A screened interlayer exciton in a magnetic field

For layers 1 apart with screening length r₀ = 10, the attraction is modelled as v = ∫₀^∞ e^(−t) dt/√(r² + 1 + 100t²). In excitonic units the relative motion in the continuum plane has H = −½∇² + V, with V = −v + 0.00125r² for equal masses and zero pseudomomentum in a field B = 0.1. Enclose E, the second level with angular momentum m = 0.

Bounds are rounded outwards (lower ones down, upper ones up), and coefficients so as to lower each tangent and raise the parabola. Gaps and percentages come from the printed numbers.

Near 0, v ≈ 0.2510, and far out v ≈ 1/r − 100.5/r³. Since V ≥ −1/r, the Coulomb level with one node, n = 3/2, gives E ≥ −1²/(2·1.5²) = −2/9. V is convex in 1/r, so it lies above its tangent at r = 4.5, 0.0197 − 0.5336/r. Hence E ≥ 0.0197 − 0.5336²/(2·1.5²) ≥ −0.0436. V is concave in r², so it lies below the parabola −0.126 + 0.001872r² that touches at r = 7. Its frequency is ω = √0.003744, so E ≤ −0.126 + 3ω ≤ 0.0576.

Some values, each from the unrounded v:
r | r·v | V | tangent | parabola
0.2 | 0.0498 | −0.249 | −2.65 | −0.126
0.6 | 0.142 | −0.237 | −0.870 | −0.125
2 | 0.361 | −0.175 | −0.247 | −0.119
3 | 0.457 | −0.141 | −0.158 | −0.109
5 | 0.585 | −0.0858 | −0.0870 | −0.0792
6 | 0.631 | −0.0602 | −0.0692 | −0.0586
10 | 0.752 | 0.0498 | −0.0337 | 0.0612
20 | 0.880 | 0.456 | −0.00698 | 0.623
30 | 0.930 | 1.09 | 0.00191 | 1.56

Temple's E ≥ ⟨H⟩ − variance/(ρ − ⟨H⟩) needs a floor ρ under all but two levels of m = 0. The tangent at r = 6.4, with n = 5/2, gives 0.115 − 1.056²/(2·2.5²) ≥ 0.0257, which is below E. Counting nodes in a staircase below V gives ρ = 0.149.

Lehmann's and Ritz's bounds from (1 + αr)exp(−αr), with a geometric sequence of α chosen afresh in each row. The moments (uncertified) are Ritz's, and the variance is that of the mixture with the highest Temple bound. Gaps are relative to the last ⟨v⟩.
functions | first α | ratio | ⟨r⟩ | ⟨v⟩ | variance | lower | upper | gap/⟨v⟩ | seconds, given the α
2 | 0.39 | 1.2 | 7.36 | 0.109 | 0.0042 | 0.009 | 0.053 | 0.39 | 0.1
3 | 0.54 | 1.2 | 6.30 | 0.117 | 0.0012 | 0.0301 | 0.0399 | 0.086 | 0.05
4 | 0.6 | 1.2 | 6.39 | 0.115 | 4.2e-4 | 0.0349 | 0.0381 | 0.028 | 0.06
6 | 0.5 | 1.2 | 6.36 | 0.114 | 8.1e-5 | 0.03681 | 0.03728 | 0.0041 | 0.08
9 | 0.4 | 1.2 | 6.37 | 0.114 | 1.9e-5 | 0.037169 | 0.037209 | 3.5e-4 | 0.1
13 | 0.3 | 1.2 | 6.37 | 0.114 | 3.5e-7 | 0.0371973 | 0.0371996 | 2.0e-5 | 0.2
18 | 0.2 | 1.2 | 6.37 | 0.114 | 3.2e-8 | 0.03719916 | 0.03719941 | 2.2e-6 | 0.2

So 0.03719916 ≤ E ≤ 0.03719941. Half of the variance comes from r < 8.2 with two functions, and from r < 20 with 18. Relative to ⟨v⟩, the earlier lower bounds fall short of the best upper one by 228% (Coulomb) and 71% (tangent).

Varying B:
B | tangent | parabola | lower | upper
0.035 | −0.0691 | −0.0149 | −0.03404 | −0.03402
0.07 | −0.0572 | 0.022 | 0.00176 | 0.00177
0.1 | −0.0436 | 0.0576 | 0.03719 | 0.03720
0.14 | −0.0229 | 0.1081 | 0.08774 | 0.08776
0.28 | 0.0607 | 0.2965 | 0.27749 | 0.27751